Branching on symmetry in a 2-RDM bound: the out-of-plane π and unpaired electrons of the radical O=C1[C]=CO1 with its C2–O5 bond stretched to 2.00 Å

The radical C₃HO₂ (SMILES O=C1[C]=CO1, with its heavy atoms numbered from the left), with its C2–O5 bond stretched from 1.40 to 2.00 Å. Bond lengths in Å: O1–C2 1.15; C2–C3 1.33; C3–C4 1.38; C4–O5 1.26. We keep 7 electrons in 6 atom-centred combinations of ROHF/6-31G orbitals of the doublet, and freeze the other 28. They are 1 = p(O1), 2 = p(C2), 3 = p(C4), 4 = p(O5), 5 = p(C3), 6 = sp(C3).

H = Σ h_pq E_pq + ½ Σ (pq|rs)(E_pq E_rs − δ_qr E_ps), where E_pq = a_p†a_q + b_p†b_q, and a and b annihilate up and down electrons. Our bounds are for this finite model, defined by these rounded integrals, with h_pq = h_qp, (pq|rs) = (qp|rs) = (rs|pq) and all others zero. All energies are in millihartree.
h11 = −2270, h22 = −2311, h33 = −2007, h44 = −2304, h55 = −2266, h66 = −2318, h12 = −170, h13 = −4, h14 = 9, h15 = 10, h23 = −3, h24 = −27, h25 = −134, h34 = −141, h35 = −121, h45 = −14
(11|11) = 835, (11|22) = 384, (11|33) = 158, (11|44) = 184, (11|55) = 205, (11|66) = 203, (22|22) = 672, (22|33) = 230, (22|44) = 250, (22|55) = 338, (22|66) = 312, (33|33) = 648, (33|44) = 358, (33|55) = 324, (33|66) = 296, (44|44) = 804, (44|55) = 235, (44|66) = 254, (55|55) = 626, (55|66) = 525, (66|66) = 579
(12|12) = 5, (15|15) = 1, (16|16) = 1, (25|25) = 5, (26|26) = 4, (34|34) = 4, (35|35) = 4, (36|36) = 2, (46|46) = 3, (56|56) = 47
(11|12) = −12, (11|13) = 3, (11|14) = −4, (11|15) = 11, (11|23) = −1, (11|24) = −1, (11|25) = −9, (11|45) = 1, (22|12) = −2, (22|14) = −1, (22|24) = −4, (22|25) = −8, (22|34) = 1, (22|35) = −1, (22|45) = 3, (33|12) = −3, (33|13) = 3, (33|15) = 2, (33|24) = 1, (33|25) = −1, (33|34) = −7, (33|35) = −7, (33|45) = 3, (44|12) = −1, (44|13) = 1, (44|23) = 2, (44|24) = −2, (44|25) = 1, (44|34) = −13, (44|35) = −4, (44|45) = 8, (55|12) = −6, (55|13) = −1, (55|15) = 9, (55|23) = 1, (55|24) = −1, (55|25) = −7, (55|34) = −3, (55|35) = −6, (55|45) = 5, (66|12) = −5, (66|15) = 7, (66|23) = 1, (66|24) = −1, (66|25) = −8, (66|34) = −4, (66|35) = −9, (66|45) = 4
(12|15) = −1, (12|25) = −1, (15|25) = −1, (16|56) = 1, (26|36) = 1, (26|56) = −3, (36|56) = −4

We want a narrow window on the energy E of the lowest doublet. Does symmetry help more than further positivity conditions? The variational 2-RDM (two-electron reduced density matrix) lower bound, or bootstrap, is a semidefinite program. Its unknowns are the one- and two-body moments (expectation values), and it minimizes ⟨H⟩ under conditions that the true state meets. The moments that it finds, the minimizer, need not be those of any state. They can be taken real, and averaged over spin rotations and the changes of orbitals' signs that leave H unchanged. For an open shell, averaging over rotations makes the program smaller but the bound weaker. We start with the sum rules ⟨N⟩ = 7, ⟨E_pq N⟩ = 7⟨E_pq⟩ and ⟨S²⟩ = ¾, and with ⟨O†O⟩ ≥ 0 for every O that removes two electrons (the P condition), adds two (Q) or moves one (G). Our plan from the start is to branch on a symmetry. In the first step we compare that with some cheap conditions, and then we set a target for the gap. At each later step we try further conditions, going on to larger ones, up to a limit, if none gains much. We shortlist them by their results, and from that list keep the cheapest that meets the target, or else the cheapest that gains at least half as much as the best.

For orbital 1, say, α1 = a1†a1, β1 = b1†b1, α1′ = 1 − α1, n1 = E11, m1 = 2 − n1, q1 = n1 − 1, S1 is its spin, and s1 projects on single occupation. A configuration lists the number of electrons in each orbital. The upper bound comes from a trial state, here the lowest doublet eigenvector, at −10217.875. Its main configurations, with their weights rounded down, are 211111 15.2%, 210211 11.0%, 200221 9.4%, 201121 9.3%, 110221 8.7%, 111121 8.1%. Numbers are computed in floating point unless they are called proved. Proved bounds are rounded outwards. Unproved energies and gains can be off by 1 in their last digit, as we round them so that they add up. Working uses the printed numbers, an expectation value given without working uses the unrounded moments, and a 0 may be a small number rounded.

Step 1. P, Q and G give −10230.512, which leaves a gap of 12.637. We show a few of the moments, rounded, in units of 10⁻⁴. We mostly pick ones that differ a lot from the trial state's, or that a test below depends on.
moment | meaning | trial state | minimizer
q3 | excess electrons in p(C4) | −2607 | −2395
q6 | excess electrons in sp(C3) | 0 | 463
s3 | p(C4) singly occupied | 5636 | 5929
s6 | sp(C3) singly occupied | 10000 | 9522
S5·S6 | spin correlation of p(C3) and sp(C3) | 470 | 923
E53 | an electron from p(C4) to p(C3) | 4706 | 4779
E65² | a pair from p(C3) to sp(C3) | 0 | −139
Against the trial state, the minimizer changes the terms of H that move no electrons by −21.40. Among the others, it saves most on moving an electron from p(C4) to p(C3) (−2.54).

To find the numbered tests, we scan thousands of simple inequalities at the minimizer, and pick a few that it breaks, favouring short ones with a large estimated gain. For contrast, we sometimes add one that it meets.

(1) X = q3 + q4, the electrons in p(C4) and p(O5) less 2, takes integer values, so X² ≥ X.
⟨X⟩ = ⟨q3 + q4⟩ = −2395 + 4861 = 2466
⟨X²⟩ = ⟨2 − s3 − s4 + 2 q3q4⟩ = 20000 − 5929 − 4835 + 2(−3425) = 2386
⟨½X(X − 1)⟩ = ½(2386) − ½(2466) = −40, which is impossible. The trial state gives 65. Mixing in 40/105 ≈ 38% of the trial state would repair it, so alone it can close at most that much of the gap.

Erdahl's T1 condition is ⟨O†O + OO†⟩ ≥ 0 for any sum O of products of three annihilators. The three-body terms cancel. T2 is like T1, but for products of a creator followed by two annihilators. Three sets in braces give the orbitals for each of O's three factors. Doublet or quartet limits O to that spin. We can ask that a few orbitals have a positive reduced density matrix, with only the electron numbers and spins that the other orbitals can complete. Its higher moments are new unknowns, shared with any other condition on those orbitals.
A condition's cost is its number of Lagrange multipliers: one for an equation or inequality, and r(r + 1)/2 for each spin block with r rows, which makes 2034 for P, Q and G. Its least eigenvalue is that of its matrix at the current minimizer, in the moments' units, with a row for each distinct product of operators. Its gain is the rise in the bound when we add it and solve again. A density matrix has a row for each allowed state. Higher moments are chosen to make the least eigenvalue as large as possible, even where kept conditions share them.
To search for good orbitals for a type of condition, we estimate the gains of many choices, solve with up to three of the most promising, and list the best. Other candidates may just take the orbitals of a numbered test. In all we solve with 11 conditions, and list 6.
condition | cost | least eigenvalue | gain
(1) alone | 1 | – | 0.230
density matrix of {3,4} | 15 | −8.5 | 0.284
quartet T2 on {1,2,3,4,5}†{3,5}{4,5} | 120 | −57 | 0.766
T2 on {2,5}†{1,2}{2,5} | 126 | −34 | 0.398
T1 on {3,4}{3,6}{1,3,4,5} | 238 | −160 | 2.119
density matrices of {1,2,5}, {3,4,5} and {3,4,6} | 312 | −11 | 4.712

Now consider symmetry. Every term of H changes the number of electrons in {6} by an even amount, so an eigenstate can be taken to have a definite parity there, which is that of the number of singly occupied orbitals.
{6} is odd in the trial state, which requires −1 + s6 = 0. The minimizer has ⟨−1 + s6⟩ = −10000 + 9522 = −478, which shows that it mixes in the other parity.

We can add the density matrix of such a set with both parities, or branch: solve once with only its even states and once with only its odd ones, and take the lower of the two bounds.
orbitals | both parities | even | odd | gain
{6} | −10230.512 | −10187.078 | −10226.398 | 4.114
As planned, we branch on {6}, which gains less than the best of the conditions above, even though we put a low cap on their cost. Adding all of T1 instead would gain 8.654 at a cost of 2695. The even branch is already above the trial state, so only the odd one needs more work, and its gap is 8.523. We set a target of 1.5. From now on, a density matrix keeps only the states that can occur in that branch.

Step 2.
moment | meaning | trial state | minimizer
s3 | p(C4) singly occupied | 5636 | 5854
S3·S6 | spin correlation of p(C4) and sp(C3) | −99 | −409
S5·S6 | spin correlation of p(C3) and sp(C3) | 470 | 790
E42 | an electron from p(C2) to p(O5) | −1501 | −1421
E43m3 | an electron from p(C4) to p(O5), times holes in p(C4) | 5252 | 5132

The negative eigenvalues of the whole T1 matrix, over spin orbitals, add up to −1726 in those units, with most weight on products of the orbitals 346 (9%), 256 (7%), 125 (7%) and 345 (5%). Those of T2 add up to −9842, led by 5†56 (3%), 5†34 (3%), 4†46 (2%) and 4†25 (2%).

(2) This tests the amplitude for moving an electron from p(C4) to p(O5) with the T1 operators u = a3b3a4, v = a3a4b4 and w = a4a5b5, writing (u,v) for ⟨u†v + vu†⟩.
(u,u) = ⟨α3β3α4 + α3′β3′α4′⟩ = ⟨½ − ½ s3 + ½ q3q4⟩ = 5000 − ½(5854) + ½(−3490) = 328
(v,v) = ⟨α3α4β4 + α3′α4′β4′⟩ = ⟨½ − ½ s4 + ½ q3q4⟩ = 5000 − ½(4780) + ½(−3490) = 865
(w,w) = ⟨α4α5β5 + α4′α5′β5′⟩ = ⟨½ − ½ s5 + ½ q4q5⟩ = 5000 − ½(5692) + ½(1479) = 2893.5
(u,v) = ⟨b4†b3 − b4†b3α3 − b4†b3α4⟩ = ⟨−½ E43n4 + ½ E43m3⟩ = −½(6242) + ½(5132) = −555
(u,w) = ⟨a5†b5†b3a3⟩ = ⟨½ E53²⟩ = ½(580) = 290
(v,w) = ⟨−a5†b5†b4a3⟩ = ⟨−½ E53E54⟩ = −½(−276) = 138
For O = 8u + 5v − w, (O,O) = 64(328) + 25(865) + 2893.5 + 80(−555) − 16(290) − 10(138) = −4909.5, which is impossible. The trial state gives 794.

T2′ extends T2 by letting each of its two squares add its own single annihilators, on any of the same orbitals, to O. Braces limit O to some orbitals.
We solve with 16 conditions, and list 8.
condition | cost | least eigenvalue | gain
(2) with any coefficients | 6 | −54 | 1.016
quartet T1 on {1,2,3,4,5} | 55 | −21 | 0.130
(2) for every choice of orbitals | 120 | – | 0.997
quartet T2 on {1,2,3,4,5}†{3,5}{4,5} | 120 | −38 | 0.256
T1 on {2,3,4,5} | 220 | −72 | 2.496
density matrices of {1,2,5}, {3,4,5} and {3,4,6} | 221 | −30 | 3.046
T2 on {2,3,5}†{6}{2,3,4,5} | 378 | −116 | 0.580
T2′ on {2,3,4,5}†{4}{3,4,5} | 442 | −49 | 0.529
We keep T1 on {2,3,4,5}, and the gap falls to 6.027.

Step 3.
moment | meaning | trial state | minimizer
s2 | p(C2) singly occupied | 5749 | 5880
S1·S6 | spin correlation of p(O1) and sp(C3) | −144 | −321
S5·S6 | spin correlation of p(C3) and sp(C3) | 470 | 760
E42 | an electron from p(C2) to p(O5) | −1501 | −1430
E21m1 | an electron from p(O1) to p(C2), times holes in p(O1) | 907 | 865

The negative eigenvalues of T1 add up to −1057, led by 256 (11%), 125 (9%), 156 (6%) and 255 (5%). Those of T2 add up to −6417, led by 5†56 (4%), 5†12 (3%), 1†25 (3%) and 5†25 (3%).

(3) An odd number of electrons in p(O1), p(C2) and p(C3) leaves a net spin. With Y = q1 + q2 + q5 and T = S1 + S2 + S5, Y + 2Tz is odd, so its square is at least 1, and averaging over rotations gives 3Y² + 4T² ≥ 3.
⟨Y²⟩ = ⟨3 − s1 − s2 − s5 + 2 q1q2 + 2 q1q5 + 2 q2q5⟩ = 30000 − 4046 − 5880 − 5610 + 2(−2544) + 2(1337) + 2(−2201) = 7648
⟨T²⟩ = ⟨¾ s1 + ¾ s2 + ¾ s5 + 2 S1·S2 + 2 S1·S5 + 2 S2·S5⟩ = ¾(4046) + ¾(5880) + ¾(5610) + 2(−2041) + 2(−637) + 2(−2241) = 1814
⟨3Y² + 4T² − 3⟩ = 3(7648) + 4(1814) − 30000 = 200, so it holds. The trial state gives 566.

(4) This tests the amplitude for moving an electron from p(O1) to p(C2) with the T1 operators u = a1a2b2, v = a1b1a2, w = a1a5b5 and x = a1a3b3.
(u,u) = ⟨α1α2β2 + α1′α2′β2′⟩ = ⟨½ − ½ s2 + ½ q1q2⟩ = 788
(v,v) = ⟨α1β1α2 + α1′β1′α2′⟩ = ⟨½ − ½ s1 + ½ q1q2⟩ = 1705
(w,w) = ⟨α1α5β5 + α1′α5′β5′⟩ = ⟨½ − ½ s5 + ½ q1q5⟩ = 2864
(x,x) = ⟨α1α3β3 + α1′α3′β3′⟩ = ⟨½ − ½ s3 + ½ q1q3⟩ = 1309
(u,v) = ⟨b2†b1 − b2†b1α1 − b2†b1α2⟩ = ⟨−½ E21n2 + ½ E21m1⟩ = −983
(u,w) = ⟨a5†b5†b2a2⟩ = ⟨½ E52²⟩ = 641
(u,x) = ⟨a3†b3†b2a2⟩ = ⟨½ E32²⟩ = 11
(v,w) = ⟨−a5†b5†b1a2⟩ = ⟨−½ E51E52⟩ = 377
(v,x) = ⟨−a3†b3†b1a2⟩ = ⟨−½ E31E32⟩ = 2
(w,x) = ⟨a5†b5†b3a3⟩ = ⟨½ E53²⟩ = 318
For O = 13u + 8v − 4w + x, (O,O) = 169(788) + 64(1705) + 16(2864) + 1309 + 208(−983) − 104(641) + 26(11) − 64(377) + 16(2) − 8(318) = −8057, which is impossible. The trial state gives 1739. So alone it can close at most 8057/9796 ≈ 82% of the gap.

We solve with 13 conditions, and list 8.
condition | cost | least eigenvalue | gain
(3) alone | 1 | – | 0.000
(4) alone | 1 | – | 0.463
quartet T2 on {1,2,4,5}†{2,5}{3,5} | 78 | −23 | 0.171
T2 on {1,2,5}†{2}{3,5} | 99 | −13 | 0.051
quartet T1 | 210 | −12 | 0.126
T1 on {1,2,3,5} | 220 | −48 | 1.293
density matrices of {1,2,5}, {3,4,5} and {3,4,6} | 221 | −3.9 | 1.364
T2′ on {1,2,5}†{1,2}{1,5} | 423 | −15 | 0.294
We keep T1 on {1,2,3,5}, and the gap falls to 4.734.

Step 4.
moment | meaning | trial state | minimizer
S1·S6 | spin correlation of p(O1) and sp(C3) | −144 | −203
S3·S6 | spin correlation of p(C4) and sp(C3) | −99 | −295
S5·S6 | spin correlation of p(C3) and sp(C3) | 470 | 727
E42 | an electron from p(C2) to p(O5) | −1501 | −1441
E53 | an electron from p(C4) to p(C3) | 4706 | 4714
Against the trial state, the minimizer changes the terms of H that move no electrons by −6.41. Among the others, it saves most on moving an electron from p(C4) to p(C3) (−0.60), then an electron from p(C2) to p(O5) (−0.42).

The negative eigenvalues of T1 add up to −857, led by 256 (12%), 346 (8%), 156 (7%) and 125 (6%). Those of T2 add up to −5366, led by 5†56 (5%), 5†25 (2%), 5†34 (2%) and 6†25 (2%).

We solve with 23 conditions, and list 10.
condition | cost | least eigenvalue | gain
T2′ on {1,2} | 81 | 10 | 0.000
quartet T1 | 210 | −14 | 0.099
density matrices of {1,2,5}, {3,4,5} and {3,4,6} | 221 | −1.3 | 0.437
quartet T2 on {2,3,4,5}†{1,4,5}{3,4,5} | 300 | −20 | 0.179
T2 on {2,3,5}†{6}{2,3,4,5} | 378 | −87 | 0.382
T2′ on {2,3,4,5}†{4}{3,4,5} | 442 | −19 | 0.223
T1 on {2,3,4}{1,2,4,5}{1,3,4,5} | 796 | −46 | 1.679
quartet T2 on {2,3,4,5}†{1,3,4,5}{2,3,4,5} | 820 | −42 | 0.732
T1 on {1,2,3,4,5} | 875 | −51 | 1.937
T2 on {1,2,3,4,5}†{6}{1,2,3,5} | 1030 | −135 | 1.386
We keep T1 on {2,3,4}{1,2,4,5}{1,3,4,5}, and the gap falls to 3.055.

Step 5.
moment | meaning | trial state | minimizer
S3·S6 | spin correlation of p(C4) and sp(C3) | −99 | −183
S4·S6 | spin correlation of p(O5) and sp(C3) | −36 | −103
S5·S6 | spin correlation of p(C3) and sp(C3) | 470 | 682
E42 | an electron from p(C2) to p(O5) | −1501 | −1469
E53 | an electron from p(C4) to p(C3) | 4706 | 4703

The negative eigenvalues of T1 add up to −285, led by 256 (29%), 156 (16%), 346 (9%) and 356 (9%). Those of T2 add up to −2348, led by 5†56 (8%), 6†25 (4%), 1†16 (3%) and 2†26 (3%).

(5) While sp(C3) holds one electron, the other orbitals have spin 0 or 1, to make ½ in all. Then S6·S = ½(S² + S6² − (S − S6)²) is ¾ or −¼. So S6·S ≤ ¾ s6.
⟨S6·S⟩ = ⟨¾ s6 + S1·S6 + S2·S6 + S3·S6 + S4·S6 + S5·S6⟩ = ¾(10000) + (−187) + (−236) + (−183) + (−103) + 682 = 7473
⟨¾ s6 − S6·S⟩ = ¾(10000) − 7473 = 27, so it holds. The trial state gives 66.

We solve with 15 conditions, and list 9.
condition | cost | least eigenvalue | gain
quartet T1 | 210 | 0 | 0.000
T2′ on {6}†{2,3,5}{1,2,3,4} | 573 | −71 | 0.583
T2′ on {1,2,5} | 606 | −11 | 0.120
quartet T2 on {1,2,3,4}†{1,3,4,5}{2,3,4,5} | 820 | −15 | 0.219
T1 on {1,2,3,4,5} | 875 | −13 | 0.258
T2 on {2,3,4,5}†{6}{1,2,3,4,5} | 1030 | −99 | 0.663
T2 on {1,2,3,4,5}†{6}{1,2,3,4,5} | 1600 | −129 | 1.281
T2′ on {1,2,3,4,5}†{6}{1,2,3,4,5} | 2278 | −137 | 1.297
all of T1 | 2695 | −73 | 0.868
The last addition has cut the gain of quartet T1 from 0.099 to 0.000. We keep T2 on {2,3,4,5}†{6}{1,2,3,4,5}, and the gap falls to 2.392.

Step 6.
moment | meaning | trial state | minimizer
S1·S6 | spin correlation of p(O1) and sp(C3) | −144 | −211
S3·S6 | spin correlation of p(C4) and sp(C3) | −99 | −200
S5·S6 | spin correlation of p(C3) and sp(C3) | 470 | 605
E42 | an electron from p(C2) to p(O5) | −1501 | −1466
E53 | an electron from p(C4) to p(C3) | 4706 | 4705

The negative eigenvalues of T1 add up to −190, led by 256 (27%), 156 (20%), 126 (16%) and 356 (7%). Those of T2 add up to −1539, led by 5†56 (5%), 2†26 (4%), 1†16 (3%) and 6†25 (3%).

We solve with 22 conditions, and list 12. From a long list like this one we also drop some at random, but never the best of all.
condition | cost | least eigenvalue | gain
T2′ on {1,2,5} | 606 | −13 | 0.149
density matrix of {1,2,3,5} | 626 | −0.75 | 0.780
density matrices of {1,2,3,5} and {1,2,5,6} | 816 | −3.5 | 0.928
T2 on {1,2,3,5}†{1,2,5}{1,2,6} | 1896 | −90 | 0.354
T2′ on {1,2,3,4,5}†{6}{1,2,3,4,5} | 2278 | −119 | 0.634
all of T1 | 2695 | −49 | 0.360
T2′ on {1,2,3,5} | 2928 | −27 | 0.434
quartet T2 | 4095 | −21 | 0.523
T2 on {1,2,3,5}†{1,2,3,5}{1,2,5,6} | 5098 | −113 | 0.694
T2′ on {1,2,5,6}†{1,2,3,5}{1,3,5,6} | 6073 | −93 | 0.816
all of T2 | 27531 | −119 | 2.298
all of T2′ | 30201 | −119 | 2.298
We keep the density matrices of {1,2,3,5} and {1,2,5,6}, and the gap falls to 1.464.

That meets the target. Without branching, the same additions and the density matrix of {6} with both parities would leave 3.149. For comparison, the odd branch would leave 2.187 with all of T1 at a cost of 2695, or 0.324 with all of T2′ at a cost of 30201.

For the member of the multiplet with Sz = S, which S₊ annihilates, instead of the average over rotations, P, Q and G alone would cost 5772 and leave an energy gap of 6.302.

For the conditions that we kept, the Lagrange multipliers write H as a constant plus terms with nonnegative expectation values (a sum-of-squares certificate, too long to print). Rounding them and the trial state, checking in exact arithmetic and rounding the result outwards proves that the even branch is at least −10187.079, and that −10219.340 ≤ E ≤ −10217.875.
Evaluating the certificate in the trial state shows where the remaining gap is, rounded so as to add up: 0.016 in P, 0.113 in Q, 0.304 in G, 0.421 in T1 on {2,3,4}{1,2,4,5}{1,3,4,5}, 0.373 in T2 on {2,3,4,5}†{6}{1,2,3,4,5} and 0.237 in the density matrices of {1,2,3,5} and {1,2,5,6}. The other conditions have under 0.001 each.